Weighted clusters for the spin-1/2 Heisenberg model on a modulated checkerboard lattice, J = (1, 0.3, 0.5)

Spins 1/2 sit on an infinite checkerboard lattice with a periodic pattern of couplings. Its 2D cell has four sites (A1 to A4), and A4(−1,1) is A4 shifted by (−1,1) cells. Each cell's twelve bonds form three symmetry classes:
class 1, J₁ = 1: A1–A3, A2–A4(−1,1) (making dimers)
class 2, J₂ = 0.3: A1–A2, A1–A2(0,−1), A1–A4, A1–A4(−1,0), A2–A3, A2–A3(−1,0), A3–A4, A3–A4(0,1) (making a connected net)
class 3, J₃ = 0.5: A1–A3(−1,−1), A2–A4 (making dimers)
H = Σ J Sᵢ·Sⱼ counts each bond once, with ħ = 1. Bound the ground-state energy per site, e.

Bounds are rounded outwards (lower ones down, upper ones up). Gaps and percentages come from the printed numbers.

Let c₁, c₂, c₃ be the means of ⟨S·S⟩ over each class. Then e = 0.5 c₁ + 0.6 c₂ + 0.25 c₃. Adding angular momenta shows c₁ + c₃ ≥ −1 on a two-arm star (A1, A3, A3(−1,−1)), 2c₂ + c₃ ≥ −3/4 on a triangle (A1, A2, A4) and c₁ + 2c₂ ≥ −3/4 on a triangle (A1, A2, A3). Multiplying by 0.225, 0.025 and 0.275 and summing gives e ≥ −0.4500.

Any state bounds e from above. These repeat a unit along the given cell vectors, perhaps with commuting or disjoint gates on top, so that interval arithmetic can evaluate them on the infinite lattice.
optimized unit | repeated by | e ≤
four unentangled spins | (1,0) (0,1) | −0.1875 + 10⁻⁶
four spins with 12 commuting gates exp(−iθSᶻSᶻ), one a bond, in local axes | (1,0) (0,1) | −0.375 + 10⁻⁶
one 16-site cluster | (2,0) (0,2) | −0.3816
one 16-site cluster joined by four 4-site gates | (2,0) (0,2) | −0.3880

For Anderson's cluster bound, spread one cell's total couplings, 2 for c₁, 2.4 for c₂ and 1 for c₃, over the matching terms in a cluster, to make an operator W. Averaged over its symmetry copies, ⟨W⟩ = 4e in the ground state, so e ≥ λ/4 for its lowest eigenvalue λ. The weights can be tuned, and other terms added with weights that cancel over equivalent places, since neither changes that average. These are six of 50 clusters tried with tuned weights, each the best trade-off of bound and simplicity in its size range, except V, picked as a weaker contrast:
I, a tetrahedron with two of its twelve neighbours: A1, A2, A3, A4, A1(1,1), A3(−1,−1)
II, a tetrahedron with two of its twelve neighbours and two further sites: A1, A2, A3, A4, A1(1,1), A3(−1,−1), A1(−1,−1), A3(1,1)
III, a tetrahedron with two of its twelve neighbours and four further sites: A1, A2, A3, A4, A1(1,1), A3(−1,−1), A1(−1,−1), A3(1,1), A1(2,2), A3(−2,−2)
IV, a tetrahedron with six of its twelve neighbours and two further sites: A1, A2, A3, A4, A1(1,1), A3(−1,−1), A1(−1,−1), A3(1,1), A2(1,0), A2(0,−1), A4(−1,0), A4(0,1)
V, a class-2 square with its eight neighbours: A1, A2, A3(−1,0), A4(−1,0), A3, A1(−1,0), A2(0,−1), A4(−1,1), A4, A1(0,1), A2(−1,0), A3(−1,−1)
VI, a class-1 bond with its eight neighbours and six further sites: A1, A3, A2, A4, A1(1,1), A3(−1,−1), A1(−1,−1), A3(1,1), A2(1,0), A2(0,−1), A4(−1,0), A4(0,1), A1(−1,0), A1(0,−1), A3(1,0), A3(0,1)

The table has certified lower bounds on e, with the number of free weights in brackets. The gap is from a row's best bound to the best trial state's energy, relative to that energy's magnitude, 0.3880.
cluster | sites | bonds by class | equal weights | tuned weights | added pair terms | added four-site terms | gap | seconds
I | 6 | 1+4+3 | −0.4497 | −0.4072 (1) | none free | none free | 4.9% | <0.1
II | 8 | 3+4+3 | −0.4970 | −0.3943 (2) | −0.3942 (3) | none free | 1.6% | 0.3
III | 10 | 3+4+5 | −0.5058 | −0.3927 (3) | −0.3917 (7) | −0.3913 (25) | 0.85% | 0.8
IV | 12 | 5+12+3 | −0.4537 | −0.3924 (5) | −0.3924 (7) | −0.3924 (19) | 1.1% | 2
V | 12 | 4+16+4 | −0.4111 | −0.4056 (3) | −0.4056 (7) | −0.4055 (54) | 4.5% | 1
VI | 16 | 5+16+3 | −0.4830 | −0.3924 (6) | −0.3924 (16) | not run | 1.1% | 37
On III, tuned weights close 96% of the gap from −0.5058, added pair terms 0.85% and added four-site terms 0.34%. The 10 sites of III beat the 12 of V by 0.0142.

Number the sites of III from 1 to 10. Each row's terms share its weight evenly.
for | terms | equal weight | mean in a ground state of that W | tuned weight
c₁ | 1–3 | 2/3 | 0.245 | 1.59
c₁ | 5–8, 6–7 | 4/3 | −0.722 | 0.41
c₂ | 1–2, 1–4, 2–3, 3–4 | 2.4 | −0.496 | 2.4
c₃ | 1–6, 3–5 | 0.4 | −0.071 | 0.88
c₃ | 2–4 | 0.2 | 0.250 | 0.02
c₃ | 7–10, 8–9 | 0.4 | −0.141 | 0.1
Equal weights let c₁ be −0.722 on 5–8 but 0.245 on the equivalent 1–3. Tuning gives these two terms the weights 0.21 and 1.6, and both means become −0.681 in a mixture of the tuned W's lowest states. For total Sᶻ = 0, 1, 2, 3, 4, W's lowest levels are −1.5709, −1.5695, −1.5630, −1.3718, −1.0830, and no other sector goes below the least of them. With these rounded weights, interval Cholesky factorization proves W ≥ −1.5710, so e ≥ −0.3928. The table's −0.3927 comes from a separate certificate, with the weights tuned to seven decimals.

That optimum still tells apart operators that the lattice makes equivalent. Added terms equalize the set below, the best of up to four tried, using one of the four further free weights.
added terms | mean beforehand | weight
S·S on 1–10, 3–9 | −0.030 | 0.082
S·S on 5–6 | −0.099 | −0.082
The six earlier weights are now 1.799, 0.201, 2.4, 0.952, 0.017, 0.031. With this rounding, W ≥ −1.5675, so e ≥ −0.3919, a gain of 0.0009. The table's −0.3917 comes from a separate certificate, with all seven free weights tuned to seven decimals.

The best lower bound is the table's entry for III with added four-site terms, whose certificate isn't printed. So −0.3913 ≤ e ≤ −0.3880, which is 0.2005 to 0.2038 below the unentangled state's −0.1875. Diagonalizing 20 sites with periods (2,−1) (1,2) gives an uncertified −0.3891.
uncertified mean | optimum of cluster III | best trial state | difference × coefficient in e
c₁ | −0.6946 | −0.7220 | −0.0137
c₂ | −0.0115 | −0.0003 | 0.0067
c₃ | −0.1482 | −0.1072 | 0.0103
The last column adds up to 0.0033, which is cluster III's gap.

Retuning cluster IV, without added terms, at other values of J₂ gives these bounds, beside its uncertified means:
J₂ | e ≥ | c₁ | c₂ | c₃
−0.3 | −0.3921 | −0.70 | 0.004 | −0.16
−0.1 | −0.3912 | −0.70 | 0.001 | −0.15
0.1 | −0.3912 | −0.70 | −0.001 | −0.15
0.5 | −0.3963 | −0.66 | −0.02 | −0.19
0.7 | −0.4202 | −0.41 | −0.12 | −0.17
1.1 | −0.6462 | 0.13 | −0.34 | 0.20
Used as a trial state at another J₂, the original ground state has energy e + (2c₂)(J₂ − 0.3), which can't be below that row's bound. Since e ≤ −0.3880, J₂ = 0.5 gives c₂ ≥ (−0.3963 + 0.3880)/0.4 ≥ −0.021 and J₂ = −0.3 gives c₂ ≤ (−0.3921 + 0.3880)/(−1.2) ≤ 0.004.